Bazley's bounds for two particles on a 3-sphere, with inverse-quartic repulsion

Two spin-½ fermions on the surface of a 3-sphere in ℝ⁴ have H = −½(∇₁² + ∇₂²) + V, with V = 8/r⁴ along the chord r, for unit radius. E is the lowest level of symmetry ³Dᵉ, whose states are functions of r times x₁y₁ − x₂y₂.

Bounds are rounded outwards (lower ones down, upper ones up); a tiny safety margin can shift even round values. Gaps come from the printed numbers.

Write the state as f(r) times the free state with orbital momenta 0 and 2. On f, H = 4 + K + V, and means ⟨…⟩ have the weight r⁴(4 − r²)^(3/2) on [0, 2]. Here Krᵏ = ¼k(k + 8) rᵏ − k(k + 3) rᵏ⁻², so Kr² = −10 + 5r². ⟨Krᵏ⟩ = 0 gives ⟨r⁻⁴⟩ = 1, ⟨r⁻²⟩ = 2/3, ⟨r²⟩ = 2, ⟨r⁴⟩ = 14/3, ⟨r⁶⟩ = 12 and ⟨r⁸⟩ = 33.

K has eigenfunctions f₀ = 1 and f₁ = 1 − (1/2)r², at 0 and 5, and ⟨f₁²⟩ = ⟨1 − r² + (1/4)r⁴⟩ = 1 − 2 + 7/6 = 1/6. If P projects on the first n, Schwarz's inequality gives Bazley's V ≥ P(PV⁻¹P)⁻¹P. K plus this smaller operator is an n × n matrix with all other levels untouched, so its levels are lower bounds. V⁻¹ = r⁴/8 needs
⟨f₀|r⁴|f₀⟩ = ⟨r⁴⟩ = 14/3
⟨f₀|r⁴|f₁⟩ = ⟨r⁴ − (1/2)r⁶⟩ = 14/3 − 6 = −4/3
⟨f₁|r⁴|f₁⟩ = ⟨r⁴ − r⁶ + (1/4)r⁸⟩ = 14/3 − 12 + 33/4 = 11/12.
Normalized, V⁻¹ ≈ [[0.5833, −0.4082], [−0.4082, 0.6875]], which is inverted before rounding.
n = 1 gives the level 8/(14/3) ≈ 1.714 < 5, so E − 4 ≥ 1.714.
For n = 2, inverting and adding K gives [[2.9333, 1.7419], [1.7419, 7.4889]], with lowest eigenvalue 5.2111 − √(2.2778² + 1.7419²) ≈ 2.344 < 12, so E − 4 ≥ 2.343.

From above, ⟨1/r⁴ − (1/2)/r²⟩ = 1 − 1/3 = 2/3 and ⟨1/r⁴ − 1/r² + 1/4⟩ = 1 − 2/3 + 1/4 = 7/12 give the Ritz matrix [[8.000, 13.064], [13.064, 33.000]], with lowest eigenvalue 20.5 − √(12.5² + 13.064²) ≈ 2.419. Here are the bounds on E − 4, with gaps relative to V's shift of this level, about 2.40.
n | lower | upper | gap
1 | 1.714 | 8.001 | 262%
2 | 2.343 | 2.420 | 3.2%
4 | 2.397 | 2.409 | 0.50%
8 | 2.39926 | 2.39951 | 0.010%
16 | 2.3994487 | 2.3994502 | 6.3×10⁻⁵%
32 | 2.39944948123 | 2.39944948173 | 2.1×10⁻⁸%
Altogether 6.39944948123 ≤ E ≤ 6.39944948173.